Three bosons in a double well, in one dimension

Three bosons (ħ = m = 1) move in the continuum on the whole line, in the potential v(x) = −4 exp(−(x + 1.25)²/0.5625) − 4 exp(−(x − 1.25)²/0.5625). They have the Rydberg-dressed repulsion w(r) = 0.5/[1 + (r/2)⁶]. E is the lowest level, and E′ the second level.

Bounds, including those on v and orbital energies, are rounded outwards (lower ones down, upper ones up). Tabulated gaps come from the printed numbers.

Cutting the line at ±6 with Neumann conditions can only lower E, and v ≥ −0.001 outside. With one, two or three particles out there, their repulsion dropped and the rest bounded as below, the energy is at least −4.793 − 0.001 = −4.794, −2.514 − 2 × 0.001 = −2.516 or −3 × 0.001 = −0.003. So a lower bound for |x| < 6 holds on the whole line, up to −4.794.

Inside the cuts, orbitals 1 to 6 have energies of at least −2.514, −2.395, −0.397, −0.019, 0.090, 0.219. Dropping w gives E ≥ −3 × 2.514 = −7.542.

A preliminary trial state gives E ≤ −6.69. Bazley's inequality w ≥ P[P(w + c)⁻¹P]⁻¹P − c holds for any projection P and shift c > 0. If P keeps the orbital products with energy under the cutoff −6.69 + 3c, all others stay at or above −6.69, and a finite matrix gives the bound. Projected singly, the pairs in the orbitals (1,1,1), even or odd under exchange, would trade means for harmonic means:
pair | number | ⟨w⟩ | 1/⟨1/(w + 0.5)⟩ − 0.5
(1,1) even | 3 | 0.334 | 0.284
First order is about −7.542 + 3 × 0.334 ≈ −6.540. The cutoff −5.19 keeps six states and gives −6.705. The best trial state's main configurations in the first eight orbitals have these uncertified weights.
orbitals | energy | in that matrix's lowest state | in the best trial state (hard-wall orbitals)
(1,1,1) | −3 × 2.514 = −7.542 | 0.8217 | 0.8238
(1,2,2) | −2.514 − 2 × 2.395 = −7.304 | 0.1697 | 0.1673
(1,1,3) | −2 × 2.514 − 0.397 = −5.425 | 0.0086 | 0.0076
(1,2,4) | −2.514 − 2.395 − 0.019 = −4.928 | left out | 0.0006
(1,2,6) | −2.514 − 2.395 + 0.219 = −4.690 | left out | 0.0003
all others | – | under 0.0005 | 0.0004

Rayleigh–Ritz with walls at ±6 gives upper bounds, and gaps are relative to w's effect, 0.850.
c | cutoff | Neumann states | lower | upper | gap | time
0.5 | −5.19 | 6 | −6.705 | −6.687 | 2.1% | 40 ms
1 | −3.69 | 22 | −6.6950 | −6.6906 | 0.52% | 50 ms
2 | −0.69 | 88 | −6.69215 | −6.69152 | 0.074% | 60 ms
3 | 2.31 | 236 | −6.69176 | −6.69165 | 0.013% | 90 ms
7 | 14.31 | 1210 | −6.6916798 | −6.6916760 | 0.00045% | 1.3 s
With fewer states, Neumann cuts at ±2 give −7.746 inside and −6.970 outside, and walls there give −5.482. Neumann cuts at ±3 give −6.716 inside and −4.826 outside, and walls there give −6.667. Altogether −6.6916798 ≤ E ≤ −6.6916760. Even without w, the enclosures of the orbital energies would leave a gap of 1.3×10⁻⁶.

The same method encloses the other states.
state | bound without w (inside the cuts) | main orbitals and weight | lower | upper | minus E
second level | −7.423 | (2,2,2), 62% | −6.4953024 | −6.4952978 | [0.1963736, 0.1963820]
third level | −7.304 | (1,2,2), 83% | −5.8811035 | −5.8810997 | [0.8105725, 0.8105801]

Other repulsions give:
w | E | E′ − E
0.05/[1 + (r/2)⁶] | [−7.44465, −7.44464] | [0.15002, 0.15004]
0.125/[1 + (r/2)⁶] | [−7.30877, −7.30875] | [0.18446, 0.18449]
0.25/[1 + (r/2)⁶] | [−7.09563, −7.09561] | [0.20361, 0.20364]
0.75/[1 + (r/2)⁶] | [−6.30327, −6.30322] | [0.18155, 0.18191]